Smearing bounds for a quantum plasma of three species

Point charges Z fill space on a rigid background of charge density −3/(4πr_s³), with Coulomb forces, in Hartree units. We bound the ground-state energy per particle, ε, at r_s = 0.03, 0.2, 1 and 10.

Species | Fixed share | Z | Mass | Statistics
A | 0.3 | 2 | 1 | Fermi, four flavours
B | 0.4 | 4 | 2 | Bose
C | 0.3 | 5 | 3 | Bose

Bounds are rounded outwards (lower ones down, upper ones up), and each species' trial energy is rounded up. Gaps come from the printed numbers.

Following Lieb and Narnhofer, smear each charge over a radius R, with a share Q(y) of it within yR. By Newton's theorem that lowers the repulsion, and with the self-energies Z²α/R added the electrostatic energy is positive. Here α = (1 + ∫₀¹Q²/y² dy)/2. The background costs ZβR²/(2r_s³) more, with β = ∫₀¹y² dQ. The best R = r_s∛(Zα/β) bounds the potential energy by −cZ^(5/3)/r_s, where c = (3/2)∛(α²β).

(a) The density ∝ y²(1 + 3y²)(1 − y²)² has Q = (693/208)y⁵ + (495/208)y⁷ − (1925/208)y⁹ + (945/208)y¹¹, so Q²/y² = (480249/43264)y⁸ + (343035/21632)y¹⁰ − (2423025/43264)y¹² − (148995/10816)y¹⁴ + (4641175/43264)y¹⁶ − (1819125/21632)y¹⁸ + (893025/43264)y²⁰. Then 2α = 1 + 53361/43264 + 31185/21632 − 2423025/562432 − 9933/10816 + 4641175/735488 − 1819125/411008 + 42525/43264 = 933702/709631, and β = 495/208 + 385/208 − 1575/208 + 10395/2704 = 85/169. So ∛(α/β) = 1.094 and c ≤ 0.9024.

(b) The density ∝ (1 + 2y²)(1 − y²)² has Q = (21/8)y³ − (27/8)y⁷ + (7/4)y⁹, so Q²/y² = (441/64)y⁴ − (567/32)y⁸ + (147/16)y¹⁰ + (729/64)y¹² − (189/16)y¹⁴ + (49/16)y¹⁶. Then 2α = 1 + 441/320 − 63/32 + 147/176 + 729/832 − 63/80 + 49/272 = 18396/12155, and β = 63/40 − 21/8 + 63/44 = 21/55. So ∛(α/β) = 1.256 and c ≤ 0.9037.

(c) The density ∝ y(1 + 5y)(1 − y⁵) has Q = (9/23)y⁴ + (36/23)y⁵ − (4/23)y⁹ − (18/23)y¹⁰, so Q²/y² = (81/529)y⁶ + (648/529)y⁷ + (1296/529)y⁸ − (72/529)y¹¹ − (612/529)y¹² − (1296/529)y¹³ + (16/529)y¹⁶ + (144/529)y¹⁷ + (324/529)y¹⁸. Then 2α = 1 + 81/3703 + 81/529 + 144/529 − 6/529 − 612/6877 − 648/3703 + 16/8993 + 8/529 + 324/10051 = 2712205/2221271, and β = 6/23 + 180/161 − 36/253 − 15/23 = 45/77. So ∛(α/β) = 1.015 and c ≤ 0.9026.

The uniform ball has α = β = 3/5 and c = 9/10, the best of these. Here ⟨Z^(5/3)⟩ = 0.3 × 3.17480 + 0.4 × 10.0794 + 0.3 × 14.6201 = 9.37023, which one radius for all would raise to ∛(⟨Z²⟩²⟨Z⟩) = ∛(15.1² × 3.7) = 9.44899. Ideal Fermi seas bound the kinetic energy by (0.3 × 0.130397)/r_s² = 0.0391191/r_s². From above, fermions take the best of a Fermi sea, a polarized one and a polarized determinant of Gaussians on a bcc lattice while bosons take a Bogoliubov state or a bcc crystal of Gaussians. The species are either mixed but independent, or apart in neutral domains, and the table has each one's energy per particle.

r_s | 0.03 | 0.2 | 1 | 10
ε ≥, uniform balls of one radius | −240.1 | −41.55 | −8.465 | −0.8501
ε ≥, (a) | −238.4 | −41.31 | −8.417 | −0.8452
ε ≥, (b) | −238.8 | −41.37 | −8.429 | −0.8464
ε ≥, (c) | −238.5 | −41.31 | −8.419 | −0.8454
ε ≥, uniform balls with R ∝ ∛Z | −237.7 | −41.19 | −8.395 | −0.8430
A mixed | 124.0 (sea) | 0.12 (sea) | −0.703 (crystal) | −0.1280 (crystal)
B mixed | −80.0 (Bogoliubov) | −18.55 (crystal) | −5.433 (crystal) | −0.6387 (crystal)
C mixed | −120.8 (Bogoliubov) | −34.68 (crystal) | −8.460 (crystal) | −0.9303 (crystal)
ε ≤, mixed | −31.0 | −17.78 | −4.922 | −0.5729
A apart | 448.8 (sea) | 5.19 (sea) | −0.727 (polarized) | −0.2171 (crystal)
B apart | −103.1 (Bogoliubov) | −21.68 (crystal) | −6.901 (crystal) | −0.8359 (crystal)
C apart | −160.6 (Bogoliubov) | −43.80 (crystal) | −11.161 (crystal) | −1.2484 (crystal)
ε ≤, apart | 45.3 | −20.25 | −6.326 | −0.7740
best gap/(0.9⟨Z^(5/3)⟩/r_s) | 74% | 50% | 25% | 8.2%